Local energies of the spin-1 Heisenberg chain with rhombic anisotropy

Each site n ∈ ℤ has a spin Sₙ of length 1 (ħ = 1), and

H = Σₙ [Sₙ·Sₙ₊₁ − 0.25 [(Sˣₙ)² − (Sʸₙ)²]].

Bound the ground-state energy per site, e, by Barta's inequality with Jastrow functions.

Bounds are rounded outwards (lower ones down, upper ones and ⟨H⟩ up), but a fraction's decimal after ≈ is rounded to the nearest. Gaps come from the printed bounds.

Turning S₁, S₃, … by π about z leaves no positive off-diagonal element. The ground state is then nonnegative, so for any ψ > 0, e is an average of the local energy Hψ/ψ per site over configurations, and at least its minimum. For spins of length s and z component m, put ψ = φ Π √binomial(2s, s + m). A step from m to m ± 1 then contributes s ∓ m in place of a square root. In patterns, +, 0 and − are m = 1, 0 and −1.

For φ = 1 the local energy is 0.75 on the repeated pattern +, −1 on 0, −1.125 on +0, −3.25 on +−, −23/12 on ++− and −2.1875 on +0+−, and a search of all patterns finds nothing lower than −3.25.

For φ = Πₙ u^((Sᶻₙ)²), lowering Sᶻₙ and raising Sᶻₙ₊₁ multiplies φ by u^(−2Sᶻₙ + 2Sᶻₙ₊₁ + 2); lowering Sᶻₙ twice, by 1 (with the values before the move).

pattern | local energy | at u = 10/7
+ | 0.75 | 0.7500
0 | −u² | −2.0408
+0 | −1.125 | −1.1250
+− | −1.25 − 2u⁻² | −2.2300
+0+− | −1.1875 − u⁻² | −1.6775

Each piece of the local energy depends on at most two consecutive spins, so a configuration is a path through overlapping words, and the lowest is a cycle. The table shows a few, including the lowest from a search of them all, the pattern +−, so e ≥ −2.23.

For φ = Πₙ u^((Sᶻₙ)²) v^(SᶻₙSᶻₙ₊₁), lowering Sᶻₙ and raising Sᶻₙ₊₁ multiplies φ by u^(−2Sᶻₙ + 2Sᶻₙ₊₁ + 2) v^(−Sᶻₙ₋₁ + Sᶻₙ − Sᶻₙ₊₁ + Sᶻₙ₊₂ − 1); lowering Sᶻₙ twice, by v^(−2Sᶻₙ₋₁ − 2Sᶻₙ₊₁).

pattern | local energy | at u = 16/15, v = 11/16
+ | 1 − 0.25v⁻⁴ | −0.1190
0 | −u²v⁻¹ | −1.6549
+0 | −0.125 − v | −0.8125
+− | −1 − 2u⁻²v³ − 0.25v⁴ | −1.6271
++−− | −0.25 − u⁻²v⁻¹ | −1.5284
+0−0 | −0.125 − v⁻¹ | −1.5795

With words of four spins, the search finds no cycle below the pattern 0, so e ≥ −4096/2475 ≈ −1.6549.

A matrix-product state of bond dimension 32 gives e ≤ −1.428. Each row below optimizes one factor for every product of z components of its type and of even degree. The factors printed above were simplified, so a row of the same type can do better. A gap is the distance to −1.428 as a fraction of |e| ≈ 1.428.

products | factors | e ≥ | gap | some lowest patterns | ⟨H⟩ in ψ | time
one site | 1 | −2.172 | 52% | 0, +− | −1.034 | 0.01 s
pairs, distance ≤ 1 | 2 | −1.615 | 13% | 0, +−, ++−− | −1.377 | 0.01 s
pairs, distance ≤ 2 | 3 | −1.609 | 13% | 0, +−, ++−− | −1.385 | 0.01 s
pairs, distance ≤ 3 | 4 | −1.558 | 9.1% | +, 0, +− | −1.393 | 0.04 s
pairs, distance ≤ 4 | 5 | −1.557 | 9.0% | +, 0, +− | not computed | 0.3 s
degree ≤ 4, distance ≤ 2 | 8 | −1.552 | 8.7% | 0, +−, ++−− | −1.395 | 0.03 s
degree ≤ 4, distance ≤ 3 | 17 | −1.494 | 4.6% | +−, +0−, +−0 | −1.413 | 0.2 s

So local energies and that state give −1.494 ≤ e ≤ −1.428. The lower bound comes from the optimized factors of the row “degree ≤ 4, distance ≤ 3”, by a separate certificate that is not printed. For comparison, locally translation-invariant density matrices on four spins give e ≥ −1.522 (0.04 s), a gap of 0.094, which is 1.4 times wider than the 0.066 of local energies.